Stretching zero-point energy of 1,1,2-trichloroethane

Consider the 7 bonds of 1,1,2-trichloroethane (SMILES ClCC(Cl)Cl), with the dihedral H–C–C–Cl near 55°, leaving out all other motion: 1 is C–Cl (1.803 Å, a = 1.71 Å⁻¹); 2 is C–C (1.520 Å, a = 1.8 Å⁻¹); 3 is C–Cl (1.797 Å, a = 1.66 Å⁻¹); 4 is C–Cl (1.789 Å, a = 1.7 Å⁻¹); 5 is C–H (1.096 Å, a = 1.96 Å⁻¹); 6 is C–H (1.098 Å, a = 1.94 Å⁻¹); 7 is C–H (1.098 Å, a = 1.95 Å⁻¹). With Δrᵢ a bond's extension and aᵢ its Morse parameter, let xᵢ = aᵢΔrᵢ ∈ ℝ, pᵢ = −i∂/∂xᵢ and yᵢ = 1 − exp(−xᵢ). Wilson's kinetic matrix and B3LYP/def2-SVP force constants, rounded and without couplings under 0.4%, give symmetric matrices g and f. In cm⁻¹, H = p·gp + y·fy, with

p·gp = 5.52p₁² + 9.1p₂² + 5.2p₃² + 5.45p₄² + 69.7p₅² + 68.2p₆² + 68.9p₇² − 2.7(p₁p₂ + p₁p₅ + p₄p₅) − 2.9(p₁p₄ + p₃p₆) − 3.1p₂p₃ − 3.2(p₂p₄ + p₂p₇) − 3.6(p₂p₅ + p₆p₇) − 3.4p₂p₆ − 2.8p₃p₇,
y·fy = 25900y₁² + 34800y₂² + 30200y₃² + 27700y₄² + 35700y₅² + 36200y₆² + 35800y₇² + 4000y₁y₂ + 710y₁y₃ + 7900y₁y₄ + 790(y₁y₅ + y₂y₆) + 4300(y₂y₃ + y₂y₄) + 820y₂y₅ + 580y₂y₇ + 460y₃y₄ + 970y₃y₆ + 960y₃y₇ + 990y₄y₅.

Bound its lowest eigenvalue E. All claims are about this model, not about experiment.

Bounds, including any figure marked "at least", are rounded outwards (lower ones down, upper ones up); within lower bounds, ε and d·η/2 are rounded up, and the bonds' energies down. The percentages below come from the printed numbers.

Uncoupled, each bond would be a Morse oscillator with energy √(gᵢᵢfᵢᵢ) − gᵢᵢ/4, in all 376.731 + 560.468 + 394.983 + 387.180 + 1560.006 + 1554.204 + 1553.323 = 6386.895. Since |2gᵢⱼpᵢpⱼ| ≤ ε(gᵢᵢpᵢ² + gⱼⱼpⱼ²) for ε = |gᵢⱼ|/√(gᵢᵢgⱼⱼ), and likewise for f, paying for the cross terms leaves the shares (0.475, 0.15, 0.623, 0.437, 0.789, 0.827, 0.835) of the gᵢᵢ and (0.759, 0.763, 0.882, 0.758, 0.959, 0.973, 0.976) of the fᵢᵢ. So E ≥ 226.37 + 190.03 + 292.94 + 223.02 + 1358.39 + 1395.36 + 1403.43 = 5089.54, and with one quantum in bond 2 the next level is at least 5467.57.

Completing a square with any vector field F(x) gives p·gp ≥ div F − F·g⁻¹F. Take F = N(y − η) for a matrix N with diagonal d, so that div F = Σdᵢ(1 − yᵢ), and put η = f⁻¹d/2. What remains is a quadratic form, and

E ≥ tr N − d·η/2 whenever f − Nᵀg⁻¹N ⪰ 0.

For N = diag(259.1, 328.8, 284.4, 259.1, 1466.3, 1472.4, 1475.2) that matrix has the pivots 11500, 19600, 13100, 12300, 2400, 2580, 6.06, and E ≥ 5545.3 − 47.05. The choice N = √(gf) makes the matrix vanish. Its trace is half the sum of the harmonic frequencies 633.8, 766.4, 797.0, 1135.7, 3100.4, 3154.7, 3182.8, which before their rounding is at least 6385.34. It has d = (362.62, 546.74, 387.68, 371.54, 1576.51, 1570.44, 1569.82) and η = (0.00535, 0.00623, 0.00518, 0.00503, 0.0219, 0.0216, 0.0218), whose unrounded values give d·η/2 ≤ 55.90.

From above, take the product of exp(−bᵢ(1 − mᵢ)xᵢ + bᵢyᵢ), with b = (68.5, 61.84, 76.21, 71.29, 22.63, 23.04, 22.79) and means ⟨y⟩ = m = (0.00559, 0.00643, 0.0053, 0.00528, 0.0219, 0.0216, 0.0218). Its energy is 3165.98 (kinetic) + 3166.33 (variances) + 56.34 (m·fm). Ritz's method multiplies it by polynomials in y. Each distance below is to the best opposite bound, 6329.44 or 6329.64, relative to the anharmonic correction 55.90.

method | bound | distance | time
N diagonal | ≥ 5498.25 | 1490% | 30 ms
N on bonds that meet (31 entries) | ≥ 6320.0 | 17% | 40 ms
N full (49 entries) | ≥ 6329.44 | 0.36% | 30 ms
degree 0 (1 function) | ≤ 6388.7 | 106% | 60 ms
degree 2 (36 functions) | ≤ 6333.8 | 7.8% | 60 ms
degree 4 (330 functions) | ≤ 6329.95 | 0.91% | 80 ms
degree 6 (1716 functions) | ≤ 6329.66 | 0.39% | 100 ms
degree 8 (6435 functions) | ≤ 6329.64 | 0.36% | 400 ms

Temple's inequality cannot start, since 5467.57 is 862 below the trial energy. So 6329.44 ≤ E ≤ 6329.64 for 1,1,2-trichloroethane, and the uncoupled value is too high by at least 57.

Forcing some entries of N to zero, and maximizing its trace again, shows what the 5 kinds of pair with the largest |NᵢⱼNⱼᵢ| are worth; the loss is the fall in the lower bound. Couplings are relative to the geometric mean of the diagonal, and the correlation of the y's is the Ritz state's.

pairs | bonds | in g | in f | correlation | loss
(2,4) | C–C, C–Cl | −0.227 | 0.069 | −0.147 | 81
(2,3) | C–C, C–Cl | −0.225 | 0.066 | −0.149 | 75
(1,2) | C–Cl, C–C | −0.190 | 0.067 | −0.127 | 66
(1,4) | C–Cl, C–Cl | −0.264 | 0.147 | −0.215 | 57
(2,5) | C–C, C–H | −0.071 | 0.012 | −0.036 | 42

For other masses, recalculate the full N, and the Ritz value at degree 8 with b and m adapted to the new g. A deuteron on bond 5 makes g₅₅ = 37.6 and 5915.29 ≤ E ≤ 5915.50. A deuteron on bond 6 makes g₆₆ = 36.75 and 5917.22 ≤ E ≤ 5917.42. A deuteron on bond 7 makes g₇₇ = 37.12 and 5917.59 ≤ E ≤ 5917.79. In this model deuterium therefore prefers bond 5 (C–H), by at least 1.7 cm⁻¹.

Gaps and ratios use the printed bounds unless stated. Intermediate decimals and uncertified values are each rounded from full precision. The final lower bound is that of the full N, kept to eight decimals.